A two-dimensional donor in a magnetic field B = 1

With a fixed charge and no spin, H = ½(p + A)² − 1/r, with A = (−½y, ½x), in effective atomic units. Enclose E, the lowest level with L_z = m = −3, in the 2D continuum.

Bounds, including intermediate ones, are rounded outwards (lower ones down, upper ones up), and each ε up to which W ≥ 0 is proved is rounded down. Gaps and percentages come from the printed numbers.

In this sector H = H₀ − 1/r with H₀ = ½p² + 0.125r² − 1.5. Its transverse frequency is 0.5. Its spectrum in the sector starts at E₀ = 4·0.5 − 1.5 = 0.5.

Dropping the diamagnetic term leaves the Coulomb level n = 7/2, so E ≥ −2/49 − 1.5. By the diamagnetic inequality, E ≥ −2. The tangent 0.125r² ≥ 1.3747 − 3.78/r² turns |m| = 3 into 1.2 and n into 1.7, so E ≥ −0.2984. Giving 0.095p² to the attraction puts its level n = 7/2 at −(2/49)/0.19. Then H₀ − 0.095p² starts at 2·√0.81 − 1.5 ≥ 0.3000. Together, E ≥ 0.0851. From above, the trial function r³ e^(−λr) with n = 7/2 has ⟨H⟩ = 0.5λ² − (2/7)λ − 1.5 + 2.25/λ², and λ = 1.5 gives E ≤ 0.1965.

To prove E ≥ ε, show that H − ε has no negative eigenvalue. For a share t of the kinetic energy, write H − ε = [t(p² + λ²)/2 − 1/r] + W. The bracket is diagonal in the Sturmians, which are Coulomb functions with the common exponent λ and ⟨1/r⟩ = 1. Its entries are tλn − 1, with n = radial nodes + |m| + ½, so only the first few are negative. If W ≥ 0, then W ≥ WP(PWP)⁻¹PW for any projector P (Aronszajn), and with P on a few Sturmians that leaves a finite matrix. For one function φ, with w = ⟨s, Wφ⟩ on each Sturmian s, the determinant changes sign, so that one negative eigenvalue is lifted, if ⟨φ, Wφ⟩ + Σw²/(tλn − 1) < 0. Sturmians left out of a table have w = 0.

Take t = 0.1521, λ = 1.8 and ε = 0.0952. Then H₀ − 0.07605p² starts at 2·√0.8479 − 1.5 ≥ 0.34162. That is at least ε + tλ²/2 = 0.341602, so W ≥ 0. For the single Sturmian φ with n = 7/2,
  Wφ = [5.34177/r − 3.2152 + 0.125r²]φ.
The table has each operator's element between s and φ at λ = 1. By scaling, w is their sum with the weights −3.2152/1.8 ≈ −1.7862 and 0.125/1.8³ ≈ 0.021433, plus 5.34177 for s = φ.
s (n) | overlap | r² | w | tλn − 1 | w²/(tλn − 1)
7/2 | 7/2 | 63 | 0.4403 | −0.04177 | −4.641
9/2 | −√7/2 | −27√7 | 0.8318 | 0.23201 | 2.982
11/2 | 0 | 27√7/2 | 0.7655 | 0.50579 | 1.159
13/2 | 0 | −3√21/2 | −0.1473 | 0.77957 | 0.02783
The last column and ⟨φ, Wφ⟩ = 0.4403 add up to −0.032 < 0. That lifts the bracket's only negative entry, so E ≥ 0.0952.

Now P takes all Sturmians with n ≤ N. The upper bound is Rayleigh–Ritz's in the same shells, with its own λ, and both are checked in interval arithmetic.
N | functions | λ | t | lower | upper | gap/binding | seconds, given λ
7/2 | 1 | 1.7 | 0.1625 | 0.095 | 0.197 | 0.25 | 0.04
9/2 | 2 | 2.2 | 0.1171 | 0.0956 | 0.121 | 0.063 | 0.03
11/2 | 3 | 1.8 | 0.1516 | 0.09658 | 0.1042 | 0.019 | 0.03
15/2 | 5 | 2 | 0.1329 | 0.09656 | 0.09711 | 0.0014 | 0.03
19/2 | 7 | 2.5 | 0.09717 | 0.096649 | 0.096705 | 1.4e-4 | 0.03
25/2 | 10 | 2.5 | 0.09717 | 0.0966638 | 0.0966733 | 2.4e-5 | 0.03
33/2 | 14 | 2.5 | 0.097 | 0.096672086 | 0.096672135 | 1.2e-7 | 0.02
λ and t are only roughly tuned in each row, so a row can do worse than an earlier bound. The binding energy obeys 0.403327865 ≤ E₀ − E ≤ 0.403327914, and relative gaps use its lower end. The earlier lower bounds fall short of the best upper one by 406% (free atom), 520% (diamagnetic inequality), 98.0% (tangent), 2.9% (shared kinetic energy) and 0.36% (one-function projection).

At N = 25/2 and λ = 2.5, a small t leaves more Sturmians with tλn < 1, and a large t makes W ≥ 0 fail sooner:
t | 1/(tλ) | W ≥ 0 is proved up to ε = | lower
0.01 | 40.0 | 0.4587 | none found
0.02 | 20.0 | 0.4173 | none found
0.05 | 8.00 | 0.2931 | 0.096588
0.09717 | 4.12 | 0.09669 | 0.0966638
0.19 | 2.11 | −0.2938 | −0.294

The best Ritz function's moments (uncertified), with the first trial's in brackets, are ⟨1/r⟩ ≈ 0.416 (0.429) and ⟨r²⟩ ≈ 7.22 (8.00).

Other levels, bounded the same way:
sector | level | lower | upper | level − E ≥ | ≤
m = 0 | 1 | −1.95516 | −1.95515 | −2.05184 | −2.05182
m = −1 | 1 | −0.20480 | −0.20479 | −0.30148 | −0.30146
m = −2 | 1 | 0.00568 | 0.00570 | −0.09100 | −0.09097

The sector's lowest level of H + gr² is concave in g, and its slope is the mean ⟨r²⟩. So the chords between lower bounds at ±g and E ≤ 0.096672135 enclose that mean.
g | lower at g | lower at −g | mean ≥ | ≤
0.04 | 0.366388831 | −0.218150616 | 6.7 | 7.9
0.004 | 0.125328645 | 0.067578383 | 7.16 | 7.28
0.0004 | 0.099557078 | 0.093782725 | 7.212 | 7.224
The magnetic moment is −dE/dB = 1.5 − 0.25⟨r²⟩, so it lies between −0.3060 and −0.3030.